Proving Temple's hypothesis for ¹Σ⁺, ³Σ⁺ and ³Π in BH₂⁵⁺ (line, R = 0.6 bohr)

Two electrons move in the continuum around fixed nuclei: B, H(1) and H(2) lie on a line in that order, with spacing R, where R = 0.6. In atomic units Ĥ = h₁ + h₂ + 1/r₁₂, with h = −∇²/2 − 5/r_B − 1/r_H(1) − 1/r_H(2). Energies omit the nuclear repulsion, 1/0.6 + 5/0.6 + 5/1.2 ≈ 14.167. The point group is C∞v, of whose rotations about the z axis only multiples of 45° are used to sort the states. In each of the sectors ¹Σ⁺ (totally symmetric), ³Σ⁺ and ³Π (transforming like x), the levels are E₀ ≤ E₁ ≤ …, with each multiplet counted once. How much repulsion must a bound on E₁ keep for Temple's inequality to bound E₀?

Bounds are rounded outwards (lower ones and ρ down, upper ones up). Gaps and widths come from the printed numbers, and the gaps are rounded up.

For a normalized ψ of K symmetrized correlated Gaussians, λ = ⟨Ĥ⟩ is an upper bound and r = (Ĥ − λ)ψ is the residual. If λ < ρ ≤ E₁, then (Ĥ − E₀)(Ĥ − ρ) ≥ 0, which gives Temple's E₀ ≥ λ − ‖r‖²/(ρ − λ). Even with half its kinetic energy, h is certified to stay above −29. So with T the electrons' kinetic energy and any s > 0, Ĥ + c ≥ (T + s)/2 for c = 58 + s/2. Dividing the product by Ĥ + c discounts the residual's short wavelengths, and gives the weighted bound E₀ ≥ λ − μ(ρ + c)/(ρ − λ) for a certified μ ≥ 2⟨r|(T + s)⁻¹|r⟩. Both norms are rounded up far enough to cover the rounding of λ.

The states of h below −1.21 are counted by the eigenvalues above 1 of its Birman–Schwinger kernel. Expanding that in 1950 Sturmians, with a bound on the rest, shows that eigenvalue number 31 is at most 0.94, so there are only 30: 10×σ + 6×π + 3×δ + φ. Gaussian orbitals |i⟩ approximate those, and 6×σ + 3×π + δ more, marked °, allow for correlation. Bounds on their residuals prove h ≥ Σ eᵢ|i⟩⟨i| − 1.21(1 − P), where P projects on all 44. These are the main ones used below, with their radius about the centre of charge, their mean inverse distance from each kind of centre (which shows where they sit) and their e:

orbital | √⟨r²⟩ | ⟨1/r_B⟩ | ⟨1/r_H(1)⟩ | ⟨1/r_H(2)⟩ | e
1σ | 0.417 | 4.99 | 1.73 | 0.85 | −15.030
2σ | 0.821 | 1.49 | 2.16 | 1.61 | −6.360
1π | 0.962 | 1.39 | 1.18 | 0.80 | −4.972
3σ | 1.24 | 1.35 | 0.87 | 0.60 | −4.506
4σ | 1.5 | 0.93 | 1.01 | 1.30 | −3.173
2π | 1.6 | 0.76 | 0.79 | 0.79 | −2.741
3π | 2.2 | 0.66 | 0.60 | 0.48 | −2.370
6σ | 2.5 | 0.64 | 0.49 | 0.38 | −2.189
7σ | 3.0 | 0.48 | 0.51 | 0.61 | −1.695
4π | 2.7 | 0.45 | 0.45 | 0.47 | −1.565
5π | 3.2 | 0.43 | 0.44 | 0.43 | −1.533
10σ | 4.3 | 0.38 | 0.31 | 0.26 | −1.295
11σ° | 2.1 | 0.98 | 1.24 | 1.25 | −0.745
7π° | 2.2 | 1.04 | 0.79 | 0.58 | −0.447
12σ° | 2.2 | 1.12 | 1.11 | 0.89 | −0.354
13σ° | 1.9 | 1.04 | 1.97 | 1.31 | −0.103
8π° | 1.5 | 1.43 | 1.56 | 0.93 | −0.039
15σ° | 0.65 | 3.66 | 2.15 | 1.06 | 7.217

Without repulsion a configuration has its bare energy, the sum of its e. A state with an electron outside P is only known to lie above −15.030 − 1.21 = −16.240, a ceiling on every bound from these orbitals. Bazley's projection restores part of the repulsion: by Cauchy–Schwarz, 1/r₁₂ is at least the operator that is (Q r₁₂ Q)⁻¹ on a set Q of configurations and 0 elsewhere, so that replacement lowers every level. A bound is set either by an eigenvalue of the matrix inside Q or by something left outside. Q starts from the lowest two configurations. Each later step adds the lowest one outside if that holds the bound down, and otherwise the one that gains most at that step. The first few give a certificate: with their bare energies D on a diagonal and a rounded matrix M ≥ Q r₁₂ Q, completing squares in D + M⁻¹ − x leaves as many negative ones as there are eigenvalues below x. That is done with the exact M⁻¹ and shown rounded, without terms under 0.0005, and rounding M and x can leave it a little below the table's row for the same configurations. The conclusions use each table's last row, and not these short certificates. Each table also shows how far below λ the two bounds on E₀ fall with that ρ, rounded up.

¹Σ⁺ has 16·17/2 (σ⊗σ) + 9·10/2 (π⊗π) + 4·5/2 (δ⊗δ) + 1·2/2 (φ⊗φ) = 192 configurations. With K = 128 (8.2 s), λ = −27.0927252, ‖r‖² = 3.61, s = 20, c = 68 and μ = 5.77×10⁻⁶.

added to Q | its bare energy | ρ set by | ρ | ρ − λ | Temple gap | weighted gap
nothing |  | 1σ 2σ | −21.390 | 5.7027252 | 0.634 | 0.0000472
(1σ)² | −15.030 − 15.030 = −30.060 | 1σ 2σ | −21.390 | 5.7027252 | 0.634 | 0.0000472
1σ 2σ | −15.030 − 6.360 = −21.390 | Q's matrix | −20.257 | 6.8357252 | 0.529 | 0.0000403
1σ 4σ | −15.030 − 3.173 = −18.203 | Q's matrix | −20.214 | 6.8787252 | 0.525 | 0.0000401
1σ 15σ° | −15.030 + 7.217 = −7.813 | Q's matrix | −20.198 | 6.8947252 | 0.524 | 0.0000401
1σ 11σ° | −15.030 − 0.745 = −15.775 | Q's matrix | −20.180 | 6.9127252 | 0.523 | 0.0000400
1σ 7σ | −15.030 − 1.695 = −16.725 | Q's matrix | −20.152 | 6.9407252 | 0.521 | 0.0000398
all 192 |  | Q's matrix | −20.035 | 7.0577252 | 0.512 | 0.0000393

Dropping the repulsion already gives ρ > λ. For the first three, with x = −20.216:

rows of M | rows of M⁻¹, to four decimals | diagonal of D + M⁻¹ − x
0.439  −0.084  −0.033 | 2.3308  0.2411  0.0900 | −7.5132
−0.084  0.904  −0.246 | 0.2411  1.1823  0.1975 | 0.0083
−0.033  −0.246  1.513 | 0.0900  0.1975  0.6950 | 2.7080

The quadratic form is about −7.513(v₁ − 0.032v₂ − 0.012v₃)² + 2.709(v₃ + 0.074v₂)² + 0.0013v₂². Outside Q nothing is below 1σ 3σ at −19.536, so E₁ ≥ −20.216, against the table's −20.214.

³Σ⁺ has 16·15/2 (σ⊗σ) + 9·8/2 (π⊗π) + 4·3/2 (δ⊗δ) = 162 configurations. With K = 256 (29 s), λ = −20.219600, ‖r‖² = 2.35, s = 20, c = 68 and μ = 8.70×10⁻⁶.

added to Q | its bare energy | ρ set by | ρ | ρ − λ | Temple gap | weighted gap
nothing |  | 1σ 3σ | −19.536 | 0.683600 | 3.44 | 0.000617
1σ 2σ | −15.030 − 6.360 = −21.390 | 1σ 3σ | −19.536 | 0.683600 | 3.44 | 0.000617
1σ 3σ | −15.030 − 4.506 = −19.536 | Q's matrix | −18.632 | 1.587600 | 1.49 | 0.000271
1σ 6σ | −15.030 − 2.189 = −17.219 | Q's matrix | −18.605 | 1.614600 | 1.46 | 0.000267
1σ 12σ° | −15.030 − 0.354 = −15.384 | Q's matrix | −18.595 | 1.624600 | 1.45 | 0.000265
1σ 10σ | −15.030 − 1.295 = −16.325 | Q's matrix | −18.582 | 1.637600 | 1.44 | 0.000263
1σ 13σ° | −15.030 − 0.103 = −15.133 | Q's matrix | −18.569 | 1.650600 | 1.43 | 0.000261
all 162 |  | Q's matrix | −18.520 | 1.699600 | 1.39 | 0.000254

Dropping the repulsion already gives ρ > λ. For the first three, with x = −18.607:

rows of M | rows of M⁻¹, to four decimals | diagonal of D + M⁻¹ − x
0.971  −0.074  −0.015 | 1.0357  0.0733  0.0167 | −1.7473
−0.074  1.116  −0.309 | 0.0733  0.9360  0.1267 | 0.0070
−0.015  −0.309  2.291 | 0.0167  0.1267  0.4537 | 1.8417

The quadratic form is about 1.842(v₃ + 0.009v₁ + 0.069v₂)² − 1.747(v₁ − 0.041v₂)² + 0.0013v₂². Outside Q nothing is below 1σ 4σ at −18.203, so E₁ ≥ −18.607, against the table's −18.605.

³Π has 16·9 (σ⊗π) + 9·4 (π⊗δ) + 4·1 (δ⊗φ) = 184 configurations. With K = 256 (33 s), λ = −18.82482, ‖r‖² = 3.05, s = 20, c = 68 and μ = 3.95×10⁻⁵. This ψ also reaches ³Φ, which Bazley's bound puts above −16.240.

added to Q | its bare energy | ρ set by | ρ | ρ − λ | Temple gap | weighted gap
nothing |  | 1σ 2π | −17.771 | 1.05382 | 2.90 | 0.00189
1σ 1π | −15.030 − 4.972 = −20.002 | 1σ 2π | −17.771 | 1.05382 | 2.90 | 0.00189
1σ 2π | −15.030 − 2.741 = −17.771 | 1σ 3π | −17.400 | 1.42482 | 2.15 | 0.00141
1σ 3π | −15.030 − 2.370 = −17.400 | Q's matrix | −17.143 | 1.68182 | 1.82 | 0.00120
1σ 5π | −15.030 − 1.533 = −16.563 | Q's matrix | −17.126 | 1.69882 | 1.80 | 0.00119
1σ 8π° | −15.030 − 0.039 = −15.069 | Q's matrix | −17.114 | 1.71082 | 1.79 | 0.00118
1σ 7π° | −15.030 − 0.447 = −15.477 | Q's matrix | −17.102 | 1.72282 | 1.78 | 0.00117
all 184 |  | Q's matrix | −17.084 | 1.74082 | 1.76 | 0.00116

Dropping the repulsion already gives ρ > λ. For the first three, with x = −17.144:

rows of M | rows of M⁻¹, to four decimals | diagonal of D + M⁻¹ − x
0.971  −0.130  −0.253 | 1.0739  0.0773  0.1292 | −1.7841
−0.130  1.618  0.113 | 0.0773  0.6260  −0.0251 | −0.0010
−0.253  0.113  2.036 | 0.1292  −0.0251  0.5086 | 0.2526

The quadratic form is about −1.784(v₁ − 0.043v₂ − 0.072v₃)² + 0.262(v₃ − 0.075v₂)² + 0.0009v₂². Outside Q nothing is below 1σ 4π at −16.595, so E₁ ≥ −17.144, against the table's −17.143.

Below, E₀ is enclosed by λ and the smallest gap. Separate Ritz calculations bound E₁ from above. The width of E₀'s enclosure is given relative to the ionization energy (the ion's ground energy, from a separate trial function, less this level's upper bound: −15.029 + 27.092 = 12.063 for ¹Σ⁺, −15.029 + 20.219 = 5.190 for ³Σ⁺, −15.029 + 18.824 = 3.795 for ³Π).

sector | leading configurations of E₀ → E₁ (uncertified) | E₀ | width | E₁ | E₁ − E₀
¹Σ⁺ | (1σ)² (98%) → 1σ 2σ (96%) | [−27.0927645, −27.0927252] | 0.00033% | [−20.035, −19.985] | [7.057, 7.108]
³Σ⁺ | 1σ 2σ (98%) → 1σ 3σ (97%) | [−20.219854, −20.219600] | 0.0049% | [−18.52, −18.510] | [1.699, 1.710]
³Π | 1σ 1π (98%) → 1σ 2π (95%) | [−18.82598, −18.82482] | 0.031% | [−17.084, −17.064] | [1.740, 1.762]

The second Ritz value of ψ's Gaussians, −19.926 in ¹Σ⁺, −18.507 in ³Σ⁺ and −17.035 in ³Π, is above E₁ and would be a false ρ. The lowest triplet is ³Σ⁺, as the same methods give ³Π ≥ −18.82598, ³Δ ≥ −16.907 and at least −16.240 in every other sector.